An off-centre donor in a parabolic well

The confinement has ω_z = 2. In effective atomic units and without spin, H = ½p² + 2(z − 0.5)² − 1/r. Enclose E, the lowest level with L_z = m = 0, in the 3D continuum.

Bounds, including intermediate ones, are rounded outwards (lower ones down, upper ones up), and each ε up to which W ≥ 0 is proved is rounded down. Gaps and percentages come from the printed numbers.

Expanded, H = H₀ − 1/r with H₀ = ½p² + 2z² − 2z + 0.5. Its spectrum in the sector starts at E₀ = 0.5·2 = 1.

Dropping the harmonic terms leaves the Coulomb level n = 1, so E ≥ −1/2. Giving 0.36p² to the attraction puts its level n = 1 at −0.5/0.72. Then H₀ − 0.36p² starts at 1·√0.28 ≥ 0.5291. Together, E ≥ −0.1654. From above, the trial function e^(−λr) with nℓ = 1s has ⟨H⟩ = 0.5λ² − λ + 0.5 + 2/λ², and λ = 1.7 gives E ≤ 0.9371.

To prove E ≥ ε, show that H − ε has no negative eigenvalue. For a share t of the kinetic energy, write H − ε = [t(p² + λ²)/2 − 1/r] + W. The bracket is diagonal in the Sturmians, which are Coulomb functions with the common exponent λ and ⟨1/r⟩ = 1. Its entries are tλn − 1, with n = radial nodes + ℓ + 1, so only the first few are negative. If W ≥ 0, then W ≥ WP(PWP)⁻¹PW for any projector P (Aronszajn), and with P on a few Sturmians that leaves a finite matrix. For one function φ, with w = ⟨s, Wφ⟩ on each Sturmian s, the determinant changes sign, so that one negative eigenvalue is lifted, if ⟨φ, Wφ⟩ + Σw²/(tλn − 1) < 0. Sturmians left out of a table have w = 0.

Take t = 0.32, λ = 2.2 and ε = 0.02. Then H₀ − 0.16p² starts at 1·√0.68 ≥ 0.82462. That is at least ε + tλ²/2 = 0.7944, so W ≥ 0. For the single Sturmian φ with nℓ = 1s,
  Wφ = [1.496/r − 1.94 + 2z² − 2z]φ.
The table has each operator's element between s and φ at λ = 1. By scaling, w is their sum with the weights −1.94/2.2 ≈ −0.88182, 2/2.2³ ≈ 0.18783 and −2/2.2² ≈ −0.41322, plus 1.496 for s = φ.
s (nℓ) | overlap | z² | z | w | tλn − 1 | w²/(tλn − 1)
1s | 1 | 1 | 0 | 0.8020 | −0.296 | −2.173
2s | −√2/2 | −3√2/2 | 0 | 0.2251 | 0.408 | 0.1242
2p | 0 | 0 | √2 | −0.5844 | 0.408 | 0.8371
3s | 0 | √3 | 0 | 0.3253 | 1.112 | 0.09516
3p | 0 | 0 | −√2/2 | 0.2922 | 1.112 | 0.07678
3d | 0 | √6 | 0 | 0.4601 | 1.112 | 0.1904
4s | 0 | −1/2 | 0 | −0.09392 | 1.816 | 0.0049
4d | 0 | −1 | 0 | −0.1878 | 1.816 | 0.01942
The last column and ⟨φ, Wφ⟩ = 0.8020 add up to −0.023 < 0. That lifts the bracket's only negative entry, so E ≥ 0.02.

A mixture φ = Σ c·s does better, at t = 0.33, λ = 2 and ε = 0.11. Then H₀ − 0.165p² starts at 1·√0.67 ≥ 0.81853. That covers ε + tλ²/2 = 0.77. With ⟨X⟩ for ⟨s, Xφ⟩ at λ = 2,
  w = ⟨s, Wφ⟩ = 1.34·n·c − 1.61⟨1⟩ + 2⟨z²⟩ − 2⟨z⟩.
s (nℓ) | c | ⟨1⟩ | ⟨z²⟩ | ⟨z⟩ | w | tλn − 1 | w²/(tλn − 1)
1s | 6 | 3.000 | 0.7500 | 0.3536 | 4.003 | −0.34 | −47.13
2s | 0 | −2.121 | −1.591 | −0.7500 | 1.733 | 0.32 | 9.385
2p | 1 | 1.0000 | 1.1250 | 2.1213 | −0.9226 | 0.32 | 2.660
3s | 0 | 0 | 1.299 | 0.6124 | 1.373 | 0.98 | 1.924
3p | 0 | −0.50000 | −1.6875 | −1.0607 | −0.4486 | 0.98 | 0.21
3d | 0 | 0 | 1.837 | 0.8660 | 1.942 | 0.98 | 3.848
4s | 0 | 0 | −0.3750 | −0.1768 | −0.3964 | 1.64 | 0.096
4p | 0 | 0 | 1.067 | 0 | 2.134 | 1.64 | 2.777
4d | 0 | 0 | −0.7500 | −0.3536 | −0.7928 | 1.64 | 0.3833
4f | 0 | 0 | 0.9487 | 0 | 1.897 | 1.64 | 2.194
5p | 0 | 0 | −0.2516 | 0 | −0.5032 | 2.3 | 0.11
5f | 0 | 0 | −0.3354 | 0 | −0.6708 | 2.3 | 0.20
Here Σ cw = 23.10 and the last column sums to −23.34. Their total is negative, so E ≥ 0.11.

Now P takes all Sturmians with n ≤ N. The upper bound is Rayleigh–Ritz's in the same shells, with its own λ, and both are checked in interval arithmetic.
N | functions | λ | t | lower | upper | gap/binding | seconds, given λ
1 | 1 | 2.3 | 0.3 | 0.04 | 0.94 | 1.2 | 0.01
2 | 3 | 1.8 | 0.39 | 0.14 | 0.47 | 0.46 | 0.01
3 | 6 | 1.9 | 0.34 | 0.198 | 0.40 | 0.28 | 0.01
5 | 15 | 2.5 | 0.206 | 0.246 | 0.302 | 0.078 | 0.03
7 | 28 | 2.5 | 0.199 | 0.2710 | 0.2845 | 0.019 | 0.03
10 | 55 | 3 | 0.143 | 0.2772 | 0.27922 | 0.0028 | 0.04
14 | 105 | 4 | 0.084 | 0.27860 | 0.278839 | 3.3e-4 | 0.06
20 | 210 | 4 | 0.084 | 0.2787914 | 0.2788000 | 1.2e-5 | 0.2
28 | 406 | 4 | 0.084 | 0.27879842 | 0.27879860 | 2.5e-7 | 0.5
The binding energy obeys 0.72120140 ≤ E₀ − E ≤ 0.72120158, and relative gaps use its lower end. The earlier lower bounds fall short of the best upper one by 108% (free atom), 62% (shared kinetic energy), 36% (one-function projection) and 23% (mixture).

Keeping only the lowest angular momenta, at N = 20 and the same λ, with t searched afresh:
max ℓ | its weight in ψ at N = 28 (uncertified) | lower | upper
0 | 0.8150 | −0.14 | 0.84
1 | 0.1181 | 0.16 | 0.41
2 | 0.0393 | 0.189 | 0.367
3 | 0.0200 | 0.250 | 0.302
4 | 0.0029 | 0.251 | 0.299

At N = 20 and λ = 4, a small t leaves more Sturmians with tλn < 1, and a large t makes W ≥ 0 fail sooner:
t | 1/(tλ) | W ≥ 0 is proved up to ε = | lower
0.008 | 31.3 | 0.9319 | none found
0.02 | 12.5 | 0.8299 | 0.27867
0.05 | 5.00 | 0.5746 | 0.278777
0.084 | 2.98 | 0.2850 | 0.2787914
0.16 | 1.56 | −0.3635 | −0.364

The best Ritz function's moments (uncertified), with the first trial's in brackets, are ⟨1/r⟩ ≈ 1.18 (1.70), ⟨x² + y²⟩ ≈ 1.55 (0.692), ⟨z²⟩ ≈ 0.383 (0.346) and ⟨z⟩ ≈ 0.388 (0).

Other levels, bounded the same way:
sector | level | lower | upper | level − E ≥ | ≤
m = 1 | 1 | 0.8034 | 0.8065 | 0.5246 | 0.5278

Varying a factor on the confining frequencies:
factor | E₀ | binding at least | at most
0.3 | 0.3 | 0.65479 | 0.65480
0.7 | 0.7 | 0.70904 | 0.70907
1 | 1 | 0.72120 | 0.72121
1.4 | 1.4 | 0.72440 | 0.72441